Two electrons in a plane and a fixed charge of −0.5 in a trap: a moment bootstrap for the energy, and which identities to add

Electrons 1 and 2 move in the xy plane around a fixed centre of charge −0.5. Their distances from it are a and b, and from each other u, and ∇ acts on the coordinates of both. A harmonic trap of frequency 0.8 pulls both towards the centre. E is the ground-state energy. In atomic units
  H = −∇²/2 + V, with V = 1/(2a) + 1/(2b) + 1/u + 8a²/25 + 8b²/25.
A large variational calculation gives E ≈ 3.601070 (computed). The task is to prove a lower bound without a basis set.

Use Hylleraas's coordinates s = a + b, t = a − b and u. Let p = ab, and let c = (a² + b² − u²)/(2ab) be the cosine of the angle at the centre. So V = 1/u + s/(2p) + 4s²/25 + 4t²/25, and the configurations are |t| ≤ u ≤ s. The lowest state is unique and has no nodes, so it is a function of s, t and u that is even in t. With Δ = ∇²,
  |∇s|² = 2, |∇t|² = 2, |∇u|² = 2, ∇s·∇t = 0, ∇s·∇u = s(1 − c)/u, ∇t·∇u = t(1 + c)/u, Δs = s/p, Δt = −t/p, Δu = 2/u.

Let ψ be the lowest state, ⟨X⟩ the mean of X with weight |ψ|², and g = ∇ ln ψ. For any function f, ⟨f(H − E)⟩ = 0, which after integrating by parts reads
  ⟨f|g|²/2 + f(V − E) − Δf/4⟩ = 0.
For any vector field Y, integrating by parts gives
  ⟨Y·g + div Y/2⟩ = 0,
where div(h∇v) = ∇h·∇v + hΔv. Here Y and ∇f must stay bounded near the charges, have no jumps, and grow at most like a power, so that no boundary term is left. The bootstrap keeps a few of these identities, forgets that they come from a wave function, and allows any probability distribution of the configuration and of g that satisfies them. The bound is the lowest energy of any allowed distribution. An identity that this distribution already satisfies can't improve it alone. One that it violates may not either, if other distributions tie with it. To prove a bound, add the identities with multipliers, so that f and Y become sums, and κ multiplies the virial theorem, ⟨|g|²/2 − V′/2⟩ = 0, where V′ is the derivative of V with respect to a dilation, which multiplies each term by its degree in length. Completing the square in g gives
  ⟨f(V − E) − κV′/2 − Δf/4 + div Y/2 − |Y|²/(2(f + κ))⟩ ≤ 0, provided that f ≥ 0 and f + κ ≥ 0.
So if the function in these brackets is nowhere negative with E₀ in place of E, then (E − E₀)⟨f⟩ ≥ 0, and E ≥ E₀. “Proved” means that this was verified rigorously for all configurations by Bernstein subdivision. Proved bounds are rounded down, and the gaps and their percentages come from the bounds and E as printed. Limits are for ε → 0⁺, and a vanishing probability can still add to a mean that is large there. The distributions are rounded, so they meet even the kept identities only to within about 3% of their terms.

Each round scans a list of 25 simple identities for single additions, taking each f with its matching Y. It also looks for groups, by adding all the identities up to some degree and, if they gain, dropping the least useful in turn. It sets aside additions that gain too little, are numerically doubtful, or would bring more than 8 new identities or 20 in all. Of the rest it keeps the one with the largest estimate of ln(old gap/new gap)/(n + 1), even if another has a better bound. Here n is the number of identities added, and the gap is to the computed E. Any other additions shown are picked afterwards, and only if their bounds are worse and don't nearly tie. The tests on the distributions also come afterwards, and play no part in the choice.

Start with (1) and (2):
  (1) f = 1: ⟨|g|²⟩/2 + ⟨1/u⟩ + ⟨s/p⟩/2 + 4⟨s²⟩/25 + 4⟨t²⟩/25 − E = 0.
  (2) Y = ∇s: ⟨∇s·g⟩ + ⟨s/p⟩/2 = 0.
With f = 1 and Y = 0.4∇s, E ≥ 2.33 is proved, which leaves a gap of 1.3 to the computed E.

Round 1. Some of the candidate identities:
  (3) Y = u∇u: ⟨u∇u·g⟩ + 2 = 0.
  (4) Y = ∇u: ⟨∇u·g⟩ + ⟨1/u⟩ = 0.
  (5) Y = t∇t: ⟨t∇t·g⟩ + 1 − ⟨t²/p⟩/2 = 0.
  (6) Y = s∇s: ⟨s∇s·g⟩ + 1 + ⟨s²/p⟩/2 = 0.
  (7) f = s: ⟨s|g|²⟩/2 + ⟨s/u⟩ − ⟨s/p⟩/4 + ⟨s²/p⟩/2 + 4⟨s³⟩/25 + 4⟨st²⟩/25 − E⟨s⟩ = 0.
Adding identities to those kept so far would give (computed):
  (3): no gain (meaning under about 1% of what is left to gain)
  (4), (5), (6) and (7): E ≥ 3.45
  (4): E ≥ 2.46
Keep (4), (5), (6) and (7). Leaving one of them out would give, for example (computed):
  (4), (5) and (6) alone: E ≥ 3.26
  (4), (5) and (7) alone: E ≥ 2.64
With f = 1 + 0.12s and Y = (0.7s − 0.82)∇s + 0.65t∇t − 0.4∇u, E ≥ 3.441 is proved, which leaves a gap of 0.16.
The allowed distribution with the lowest energy is about this one (computed), which no wave function has:
  probability 0.686 at s = 3.1, t = 1.17, u = 2.27 (85° apart as seen from the centre), with g = −0.984∇s − 0.554∇t + 0.29∇u
  probability 0.31 at s = 1.37, t = 0.01, u = 1.37 (in line on opposite sides of the centre), with g = −0.119∇s − 0.0056∇t + 0.344∇u
  probability 0.004 at s = 2.7, t = 1.4, u = 2.7 (in line on opposite sides of the centre), with g = −0.808∇s − 0.687∇t + 0.302∇u

Round 2. Some of the candidate identities, tested on this distribution with E = 3.441:
  (3) as above.
    Here the left side is −1.32 + 2.00 ≈ 0.68.
  (8) Y = s∇u: ⟨s∇u·g⟩ + ⟨s(3 − c)/u⟩/2 = 0.
    Here the left side is −1.87 + 1.99 ≈ 0.12.
  (9) The virial theorem, from ⟨[H, G]⟩ = 0 for the generator G of dilations: ⟨|g|²⟩/2 + ⟨1/u⟩/2 + ⟨s/p⟩/4 − 4⟨s²⟩/25 − 4⟨t²⟩/25 = 0.
    Here the left side is 0.64 + 0.26 + 0.49 − 1.15 − 0.15 ≈ 0.09.
Adding identities to those kept so far would give (computed):
  (3): E ≥ 3.479
  (8): E ≥ 3.460
  (9): no gain
Keep (3). With f = 1 + 0.09s and Y = (0.6s − 0.61)∇s + 0.6t∇t + (0.1u − 0.633)∇u, E ≥ 3.475 is proved, which leaves a gap of 0.13.
The allowed distribution with the lowest energy is about this one (computed), which no wave function has:
  probability 0.39 at s = 2.75, t = 0, u = 1.57 (70° apart as seen from the centre), with g = −0.834∇s + 0.382∇u
  probability 0.37 at s = 3.33, t = 1.55, u = 3.33 (in line on opposite sides of the centre), with g = −1.07∇s − 0.716∇t + 0.23∇u
  probability 0.24 at s = 1.27, t = 0, u = 1.27 (in line on opposite sides of the centre), with g = −0.136∇s + 0.454∇u

Round 3. Some of the candidate identities, tested on this distribution with E = 3.475:
  (10) Y = tu∇t: ⟨tu∇t·g⟩ + ⟨t²(1 + c)/u⟩/2 + ⟨u⟩ − ⟨t²u/p⟩/2 = 0.
    Here the left side is −2.73 + 0 + 2.15 − 0.68 ≈ −1.26.
  (11) Y = u∇s: ⟨u∇s·g⟩ + ⟨s(1 − c)/u⟩/2 + ⟨su/p⟩/2 = 0.
    Here the left side is −2.63 + 0.83 + 1.87 ≈ 0.07.
  (8) as above.
    Here the left side is −2.08 + 2.13 ≈ 0.05.
Adding identities to those kept so far would give (computed):
  (10): E ≥ 3.510
  (11): E ≥ 3.480
  (8): no gain
Keep (10). With f = 1 + 0.097s and Y = (0.6s − 0.598)∇s + (0.72t − 0.04tu)∇t + (0.13u − 0.726)∇u, E ≥ 3.509 is proved, which leaves a gap of 0.092.
One more round was tried, but did not end in a better proved bound.

With 8 identities, the gap is 7.2% of the first one.